Sharing out the kinetic energy in H₅⁴⁺ as a piece of the face-centred cubic lattice

Nuclei 1–5, each of charge 1, are fixed at (0,0,0), (0,0,2), (0,1,1), (1,1,2) and (2,2,2), in units of 1.2/√2. An electron in ℝ³, at distances r₁, …, r₅ from them, has H = −½Δ − 1/r₁ − … − 1/r₅ in atomic units. How well do fragments of fewer than 5 nuclei bound its ground energy E from below?

Bounds are rounded outwards (lower ones down, upper ones up). Gaps, and the percentages of them closed, come from the printed bounds.

The point group is C₁, and no two sites are equivalent. The distances are
site | to 1 | to 2 | to 3 | to 4 | to 5
1 | 0 | 1.70 | 1.2 | 2.08 | 2.94
2 | 1.70 | 0 | 1.2 | 1.2 | 2.4
3 | 1.2 | 1.2 | 0 | 1.2 | 2.08
4 | 2.08 | 1.2 | 1.2 | 0 | 1.2
5 | 2.94 | 2.4 | 2.08 | 1.2 | 0

If H is an average of Hamiltonians with charges on fewer sites, E is at least the average of their ground energies, since H's ground state is a trial state for each of these fragments. Single atoms do best with charge 5 each and the weights 1/5, 1/5, 1/5, 1/5 and 1/5, which gives E ≥ −12.5. For more sites, a search with linear programs picks weights, and charges in steps of 0.5. Beyond pairs it skips some sets of sites, favouring the most spread out. Pairs are certified in spheroidal coordinates, larger fragments by Birman–Schwinger.

With nearest-neighbour pairs:
−½Δ − 3/r₁ − 2/r₃ (sites 1.2 apart) ≥ −6.257, weight 1/3
−½Δ − 3/r₂ − 2/r₃ (sites 1.2 apart) ≥ −6.257, weight 1/6
−½Δ − 3/r₂ − 2/r₄ (sites 1.2 apart) ≥ −6.257, weight 1/6
−½Δ − 2/r₄ − 3/r₅ (sites 1.2 apart) ≥ −6.257, weight 1/3
The charges add up: (1/3)(3) = 1 on {1}; (1/6)(3) + (1/6)(3) = 1 on {2}; (1/3)(2) + (1/6)(2) = 1 on {3}; (1/6)(2) + (1/3)(2) = 1 on {4}; (1/3)(3) = 1 on {5}. So E ≥ −(1/3)(6.257) − (1/6)(6.257) − (1/6)(6.257) − (1/3)(6.257) ≥ −6.257.

With all pairs:
−½Δ − 2.5/r₁ − 2.5/r₄ (sites 2.08 apart) ≥ −4.462, weight 2/5
−½Δ − 2.5/r₂ − 2.5/r₃ (sites 1.2 apart) ≥ −5.694, weight 1/5
−½Δ − 2.5/r₂ − 2.5/r₅ (sites 2.4 apart) ≥ −4.242, weight 1/5
−½Δ − 2.5/r₃ − 2.5/r₅ (sites 2.08 apart) ≥ −4.462, weight 1/5
The charges add up: (2/5)(2.5) = 1 on {1}; (1/5)(2.5) + (1/5)(2.5) = 1 on {2}; (1/5)(2.5) + (1/5)(2.5) = 1 on {3}; (2/5)(2.5) = 1 on {4}; (1/5)(2.5) + (1/5)(2.5) = 1 on {5}. So E ≥ −(2/5)(4.462) − (1/5)(5.694) − (1/5)(4.242) − (1/5)(4.462) ≥ −4.665.

With triples:
−½Δ − 2/r₁ − 1.5/r₂ − 2/r₄ (sites 1.70, 2.08, 1.2 apart) ≥ −4.522, weight 8/39
−½Δ − 1.5/r₁ − 1/r₃ − 1.5/r₄ (sites 1.2, 2.08, 1.2 apart) ≥ −3.051, weight 4/39
−½Δ − 1.5/r₁ − 1.5/r₃ − 2/r₄ ≥ −4.335, weight 2/39
−½Δ − 2/r₁ − 1/r₃ − 2/r₄ ≥ −4.147, weight 5/39
−½Δ − 2/r₁ − 1.5/r₄ − 1.5/r₅ (sites 2.08, 2.94, 1.2 apart) ≥ −3.508, weight 2/39
−½Δ − 1.5/r₂ − 1.5/r₃ − 2/r₅ (sites 1.2, 2.4, 2.08 apart) ≥ −3.631, weight 6/13
The charges add up: (8/39)(2) + (4/39)(1.5) + (2/39)(1.5) + (5/39)(2) + (2/39)(2) = 1 on {1}; (8/39)(1.5) + (6/13)(1.5) = 1 on {2}; (4/39)(1) + (2/39)(1.5) + (5/39)(1) + (6/13)(1.5) = 1 on {3}; (8/39)(2) + (4/39)(1.5) + (2/39)(2) + (5/39)(2) + (2/39)(1.5) = 1 on {4}; (2/39)(1.5) + (6/13)(2) = 1 on {5}. So E ≥ −(8/39)(4.522) − (4/39)(3.051) − (2/39)(4.335) − (5/39)(4.147) − (2/39)(3.508) − (6/13)(3.631) ≥ −3.851.

With quadruples:
−½Δ − 1.5/r₁ − 1.5/r₂ − 1/r₃ − 2/r₅ (sites 1.70, 1.2, 2.94, 1.2, 2.4, 2.08 apart) ≥ −4.102, weight 1/5
−½Δ − 2/r₁ − 1.5/r₂ − 1.5/r₄ − 1/r₅ (sites 1.70, 2.08, 2.94, 1.2, 2.4, 1.2 apart) ≥ −4.423, weight 1/5
−½Δ − 1.5/r₁ − 1/r₃ − 1.5/r₄ − 0.5/r₅ (sites 1.2, 2.08, 2.94, 1.2, 2.08, 1.2 apart) ≥ −3.332, weight 1/5
−½Δ − 1/r₂ − 1.5/r₃ − 1/r₄ − 0.5/r₅ (sites 1.2, 1.2, 2.4, 1.2, 2.08, 1.2 apart) ≥ −3.221, weight 1/5
−½Δ − 1/r₂ − 1.5/r₃ − 1/r₄ − 1/r₅ ≥ −3.512, weight 1/5
The charges add up: (1/5)(1.5) + (1/5)(2) + (1/5)(1.5) = 1 on {1}; (1/5)(1.5) + (1/5)(1.5) + (1/5)(1) + (1/5)(1) = 1 on {2}; (1/5)(1) + (1/5)(1) + (1/5)(1.5) + (1/5)(1.5) = 1 on {3}; (1/5)(1.5) + (1/5)(1.5) + (1/5)(1) + (1/5)(1) = 1 on {4}; (1/5)(2) + (1/5)(1) + (1/5)(0.5) + (1/5)(0.5) + (1/5)(1) = 1 on {5}. So E ≥ −(1/5)(4.102) − (1/5)(4.423) − (1/5)(3.332) − (1/5)(3.221) − (1/5)(3.512) ≥ −3.718.

All 5 nuclei together, with 8 Sturmian shells each, give −3.5493 ≤ E ≤ −3.5397 in 1.6 s. Gaps are measured from −3.5397.
fragments | site sets tried | lower | gap/(−E) | previous gap closed | added time
atoms | 5 | −12.5 | 253% | – | –
nearest-neighbour pairs | 5 | −6.257 | 77% | 70% | 0.4 s
all pairs | 10 | −4.665 | 32% | 59% | 0.3 s
triples | 7 | −3.851 | 8.8% | 72% | 24 s
quadruples | 4 | −3.718 | 5.0% | 43% | 30 s

By weight, the chosen pairs are 1.97 apart, against 1.72 over all 10 pairs. Searching again without one pair takes −4.665 to −4.897 for {1,4}, −4.819 for {3,5}, −4.786 for {2,5} and −4.742 for {2,3}. The pair bound lets each fragment choose its own state, with these uncertified moments:
state | ⟨−½Δ⟩ | ⟨1/r⟩ at 1 | ⟨1/r⟩ at 2 | ⟨1/r⟩ at 3 | ⟨1/r⟩ at 4 | ⟨1/r⟩ at 5
{1,4}, charges 2.5, 2.5 | 2.78 | 1.45 | – | – | 1.45 | –
{2,3}, charges 2.5, 2.5 | 2.97 | – | 1.73 | 1.73 | – | –
{2,5}, charges 2.5, 2.5 | 2.87 | – | 1.42 | – | – | 1.42
{3,5}, charges 2.5, 2.5 | 2.78 | – | – | 1.45 | – | 1.45
all 5 | 1.1 | 0.715 | 1.02 | 1.19 | 1.14 | 0.594
On average they pay 2.84 of kinetic energy for 7.51 of attraction, where the real state pays 1.1 for 4.6.

The nuclei repel by at least 6.475, so the −6.257 from nearest-neighbour pairs, unlike the atoms' bound, puts this geometry above −0.5, the energy of hydrogen and 4 distant bare nuclei.